Raising a 2-RDM bound without knowing the answer: 13 electrons in 8 orbitals of Cl···H···F with H 1.67 Å from Cl and 1.05 Å from F

The reacting complex Cl···H···F, with H 1.67 Å from Cl and 1.05 Å from F, in a straight line. It lies along z. We keep 13 electrons in 8 delocalized ROHF/cc-pVDZ orbitals of the doublet, named by their main parts, and freeze the other 14. Filled in the mean field: 1 = s(Cl), 2 = σ(H–F), 3 = px(F) + px(Cl), 4 = py(F), 5 = pz(Cl), 6 = px(F) − px(Cl). Half filled: 7 = py(Cl). Empty: 8 = σ*(H–F).

H = Σ h_pq E_pq + ½ Σ (pq|rs)(E_pq E_rs − δ_qr E_ps), where E_pq = a_p†a_q + b_p†b_q, and a and b annihilate up and down electrons. Our bounds are for this finite model, defined by these rounded integrals, with h_pq = h_qp, (pq|rs) = (qp|rs) = (rs|pq) and all others zero. Repulsion integrals under 15 were replaced by their mean field. All energies are in millihartree.
h11 = −5475, h22 = −6257, h33 = −5674, h44 = −5820, h55 = −4910, h66 = −4776, h77 = −4675, h88 = −4958, h12 = −309, h15 = −89, h18 = 238, h25 = 413, h28 = 481, h36 = −388, h47 = 59, h58 = −248
(11|11) = 538, (11|22) = 323, (11|33) = 266, (11|44) = 234, (11|55) = 503, (11|66) = 478, (11|77) = 514, (11|88) = 353, (22|22) = 758, (22|33) = 622, (22|44) = 670, (22|55) = 330, (22|66) = 312, (22|77) = 265, (22|88) = 638, (33|33) = 731, (33|44) = 723, (33|55) = 274, (33|66) = 298, (33|77) = 223, (33|88) = 514, (44|44) = 882, (44|55) = 249, (44|66) = 262, (44|77) = 190, (44|88) = 543, (55|55) = 508, (55|66) = 437, (55|77) = 465, (55|88) = 354, (66|66) = 471, (66|77) = 447, (66|88) = 320, (77|77) = 546, (77|88) = 292, (88|88) = 643
(12|12) = 74, (13|13) = 16, (15|15) = 107, (16|16) = 93, (17|17) = 106, (18|18) = 30, (23|23) = 52, (24|24) = 57, (25|25) = 60, (26|26) = 17, (28|28) = 157, (34|34) = 38, (36|36) = 109, (38|38) = 20, (48|48) = 22, (56|56) = 25, (57|57) = 28, (58|58) = 49, (67|67) = 27
(11|12) = −66, (11|15) = 32, (11|18) = −28, (11|25) = 42, (11|28) = 39, (11|36) = −88, (11|58) = −56, (22|12) = 141, (22|25) = −128, (22|28) = −97, (22|36) = 132, (22|58) = 101, (33|12) = 109, (33|18) = −30, (33|25) = −118, (33|28) = −147, (33|36) = 187, (33|47) = −19, (33|58) = 92, (44|12) = 134, (44|18) = −30, (44|25) = −141, (44|28) = −172, (44|36) = 198, (44|47) = −26, (44|58) = 112, (55|12) = −53, (55|18) = −16, (55|25) = 44, (55|28) = 24, (55|36) = −68, (55|58) = −51, (66|12) = −57, (66|18) = −30, (66|25) = 28, (66|36) = −71, (66|58) = −41, (77|12) = −83, (77|18) = −30, (77|25) = 52, (77|28) = 36, (77|36) = −93, (77|58) = −62, (88|12) = 111, (88|15) = 51, (88|18) = 18, (88|25) = −78, (88|36) = 81, (88|58) = 81
(12|15) = 20, (12|25) = −57, (12|28) = −24, (12|36) = 69, (12|58) = 54, (13|16) = −33, (13|26) = 16, (14|24) = 15, (15|25) = −18, (15|28) = 40, (16|26) = −29, (17|27) = −34, (17|78) = −15, (18|28) = 42, (23|26) = 15, (23|38) = −23, (24|45) = −17, (24|48) = −27, (25|28) = 55, (25|36) = −62, (25|58) = −42, (28|36) = −69, (28|58) = −29, (36|58) = 56

We want a good lower bound on the energy E of the lowest doublet, and will compare with a trial state only at the end. The variational 2-RDM (two-electron reduced density matrix) lower bound, or bootstrap, is a semidefinite program. Its unknowns are the one- and two-body moments (expectation values), and it minimizes ⟨H⟩ under conditions that the true state meets. The moments that it finds, the minimizer, need not be those of any state. They can be taken real, and averaged over spin rotations and the changes of orbitals' signs that leave H unchanged. For an open shell, averaging over rotations makes the program smaller but the bound weaker. We start with the sum rules ⟨N⟩ = 13, ⟨E_pq N⟩ = 13⟨E_pq⟩ and ⟨S²⟩ = ¾, and with ⟨O†O⟩ ≥ 0 for every O that removes two electrons (the P condition), adds two (Q) or moves one (G). At each step we try further conditions, going on to larger ones, up to a limit, if none gains much. We shortlist them by their results, and from that list keep the cheapest that gains at least two thirds as much as the best.

For orbital 1, say, α1 = a1†a1, β1 = b1†b1, n1 = E11, m1 = 2 − n1, q1 = n1 − 1, S1 is its spin, and s1 projects on single occupation. Numbers are computed in floating point unless they are called proved. Proved bounds are rounded outwards. Unproved energies and gains can be off by 1 in their last digit, as we round them so that they add up. Working uses the printed numbers, an expectation value given without working uses the unrounded moments, and a 0 may be a small number rounded.

Step 1. P, Q and G give −39959.002. We show a few of the moments, rounded, in units of 10⁻⁴.
moment | meaning | minimizer
q6 | excess electrons in orbital 6 | 948
m3 | holes in orbital 3 | 860
n8 | electrons in σ*(H–F) | 175
m3q6 | holes in orbital 3 times excess electrons in orbital 6 | 859
m2n8 | holes in σ(H–F) times electrons in σ*(H–F) | 260
m5n8 | holes in pz(Cl) times electrons in σ*(H–F) | 143
S6·S8 | spin correlation of orbital 6 and σ*(H–F) | 12
S2·S6 | spin correlation of σ(H–F) and orbital 6 | −6
S5·S8 | spin correlation of pz(Cl) and σ*(H–F) | −6
E63 | an electron from orbital 3 to orbital 6 | 2750
E82² | a pair from σ(H–F) to σ*(H–F) | −1497
E85² | a pair from pz(Cl) to σ*(H–F) | −773

Erdahl's T2 condition is ⟨O†O + OO†⟩ ≥ 0 for any sum O of products of a creator followed by two annihilators. The three-body terms cancel. The negative eigenvalues of the whole T2 matrix, over spin orbitals, add up to −554 in those units, with most weight on products of the orbitals 8†28 (11%), 5†28 (7%), 8†68 (7%) and 2†28 (6%).

To find the numbered tests, we scan thousands of simple inequalities at the minimizer, and pick a few that it breaks, favouring short ones with a large estimated gain.

(1) X = β6 + α8 − β8 takes integer values, so X(X − 1) ≥ 0.
⟨½X(X − 1)⟩ = ⟨β8 + β6α8 − β6β8 − α8β8⟩ = 87 + 70 − 78 − 86 = −7, which is impossible.

(2) W = S5·S8 − 2 S6·S8 vanishes unless σ*(H–F) has an unpaired electron. If only orbital 5 has one too, W ≥ −¾, and if only 6 has, W ≥ −½. If both have, W is −¼ in the quartet and ¼ ± ½√7 in the doublets. So, rounding down, W ≥ −(9/8) s8.
⟨(9/8) s8 + S5·S8 − 2 S6·S8⟩ = (9/8)(3) + (−6) − 2(12) ≈ −26.6, which is impossible.

Braces limit O to some orbitals. Three sets in braces give the orbitals for each of O's three factors. Doublet or quartet limits O to that spin. We can ask that a few orbitals have a positive reduced density matrix, with only the electron numbers and spins that the other orbitals can complete. Its higher moments are new unknowns, shared with any other condition on those orbitals.
A condition's cost is its number of Lagrange multipliers: one for an equation or inequality, and r(r + 1)/2 for each spin block with r rows, which makes 6304 for P, Q and G. Its least eigenvalue is that of its matrix at the current minimizer, in the moments' units, with a row for each distinct product of operators. Its gain is the rise in the bound when we add it and solve again. A density matrix has a row for each allowed state. Higher moments are chosen to make the least eigenvalue as large as possible, even where kept conditions share them.
To search for good orbitals for a type of condition, we estimate the gains of many choices, solve with up to three of the most promising, and list the best. Other candidates may just take the orbitals of a numbered test. In all we solve with 11 conditions, and list 7.
condition | cost | least eigenvalue | gain
(1) alone | 1 | – | 0.018
density matrix of {6,8} | 14 | −5.6 | 0.025
density matrix of {5,6,8} | 70 | −2.2 | 0.245
density matrix of {2,5,6,8} | 297 | −2.5 | 0.791
quartet T2 on {2,3,5,8} | 300 | −7.5 | 0.257
quartet T2 on {2,5,6,8}†{2,5,6,8}{3,5,6,8} | 820 | −7.8 | 0.290
T2 on {2,3,5,6,8}†{8}{1,2,3,5} | 1030 | −11 | 0.395
We keep the density matrix of {2,5,6,8}, and the bound rises to −39958.211.

Step 2. From here on we mostly pick moments that have changed a lot, or that a test below depends on.
moment | meaning | last minimizer | minimizer
m3 | holes in orbital 3 | 860 | 955
m5 | holes in pz(Cl) | 117 | 31
m5q6 | holes in pz(Cl) times excess electrons in orbital 6 | 111 | 13
E63 | an electron from orbital 3 to orbital 6 | 2750 | 2914
E85 | an electron from pz(Cl) to σ*(H–F) | 35 | −11

T1 is like T2, but for products of three annihilators. The negative eigenvalues of T1 add up to −10, led by 588 (34%), 388 (27%), 288 (21%) and 228 (5%). Those of T2 add up to −175, led by 8†28 (7%), 8†38 (6%), 3†28 (6%) and 8†68 (5%).

We solve with 19 conditions, and list 11.
condition | cost | least eigenvalue | gain
density matrix of {2,3,6,8} | 297 | −0.61 | 0.170
density matrices of {2,3,5,8} and {2,3,6,8} | 594 | −0.61 | 0.185
T2 on {2,3,6,8}†{8}{1,2,3,5,6} | 1030 | −4.9 | 0.033
T2 on {2,3,5,6,8}†{8}{1,2,3,5} | 1030 | −1.9 | 0.014
quartet T2 on {2,3,5,6,8} | 1275 | −2.1 | 0.032
quartet T2 on {1,2,3,5,8}†{2,5,6,8}{3,5,6,8} | 1275 | −2.0 | 0.031
T1 on {1,2,3,4,5,8} | 2695 | −1.7 | 0.020
quartet T2 on {1,2,3,5,8}†{1,3,5,6,8}{2,3,5,6,8} | 2850 | −2.2 | 0.062
quartet T2 on {1,2,3,5,8}†{1,3,4,5,6,8}{2,3,4,5,6,8} | 5565 | −2.2 | 0.064
T1 on {1,2,3,4,5,6,8} | 6958 | −2.1 | 0.061
T2 on {2,3,5,6,8}†{2,3,5,6}{2,3,5,8} | 7945 | −5.8 | 0.120
The last addition has cut the gain of T2 on {2,3,5,6,8}†{8}{1,2,3,5} from 0.395 to 0.014. We keep the density matrix of {2,3,6,8}, and the bound rises to −39958.041.

Step 3.
moment | meaning | last minimizer | minimizer
m3 | holes in orbital 3 | 955 | 964
q6 | excess electrons in orbital 6 | 960 | 970
s6 | orbital 6 singly occupied | 9040 | 9030
E63 | an electron from orbital 3 to orbital 6 | 2914 | 2935
E85 | an electron from pz(Cl) to σ*(H–F) | −11 | −14

The negative eigenvalues of T1 add up to −5, led by 388 (70%), 288 (15%), 688 (7%) and 188 (5%). Those of T2 add up to −78, led by 8†28 (7%), 5†38 (6%), 8†88 (6%) and 3†56 (3%).

We solve with 7 conditions, and list 6.
condition | cost | least eigenvalue | gain
density matrix of {1,4,5,8} | 297 | −0.14 | 0.034
density matrices of {2,3,5,8} and {2,3,6,8} | 594 | −0.04 | 0.015
T1 on {1,2,3,4,5,6,8} | 6958 | −1.8 | 0.025
quartet T2 on {1,2,3,4,6,8}†{1,3,4,5,6,8}{2,3,4,5,6,8} | 8001 | −0.33 | 0.019
quartet T2 on {1,2,3,4,6,8}†{1,3,4,5,6,7,8}{2,3,4,5,6,7,8} | 14196 | −0.33 | 0.019
all of T1 | 15792 | −1.8 | 0.025
We keep the density matrix of {1,4,5,8}, and the bound rises to −39958.007.

We stop here, as the conditions' gains have become small next to their total so far.

How much is still missing? The bound has risen by 0.995, while the sum of T2's negative eigenvalues, in units of 10⁻⁴, has gone from −554 to −84. But that sum can't see what T2 itself misses, so a small one doesn't mean a small gap. To know, we need an upper bound.
A configuration lists the number of electrons in each orbital. The upper bound comes from a trial state, here the lowest doublet eigenvector, at −39957.758. Its main configurations, with their weights rounded down, are 22222120 90.0%, 22122220 9.1%, 20222122 0.46%, 11222122 0.06%, 20122222 0.06%, 22220122 0.05%. So the gap was 1.244 and is now 0.249, with 80% of it closed.

T2′ extends T2 by letting each of its two squares add its own single annihilators, on any of the same orbitals, to O.
These three additions cost 891. Leaving out each addition in turn would lose 0.452, 0.180 and 0.034. For comparison, P, Q and G would leave 0.782 with all of T1 at a cost of 15792, or 0.006 with all of T2′ at a cost of 164856.

For the member of the multiplet with Sz = S, which S₊ annihilates, instead of the average over rotations, P, Q and G alone would cost 18200 and leave an energy gap of 0.519.

For the conditions that we kept, the Lagrange multipliers write H as a constant plus terms with nonnegative expectation values (a sum-of-squares certificate, too long to print). Rounding them and the trial state, checking in exact arithmetic and rounding the result outwards proves −39958.007 ≤ E ≤ −39957.757.
Evaluating the certificate in the trial state shows where the remaining gap is, rounded so as to add up: 0.102 in Q, 0.086 in G, 0.051 in the density matrix of {2,5,6,8}, 0.008 in the density matrix of {2,3,6,8} and 0.002 in the density matrix of {1,4,5,8}. The other condition has under 0.001.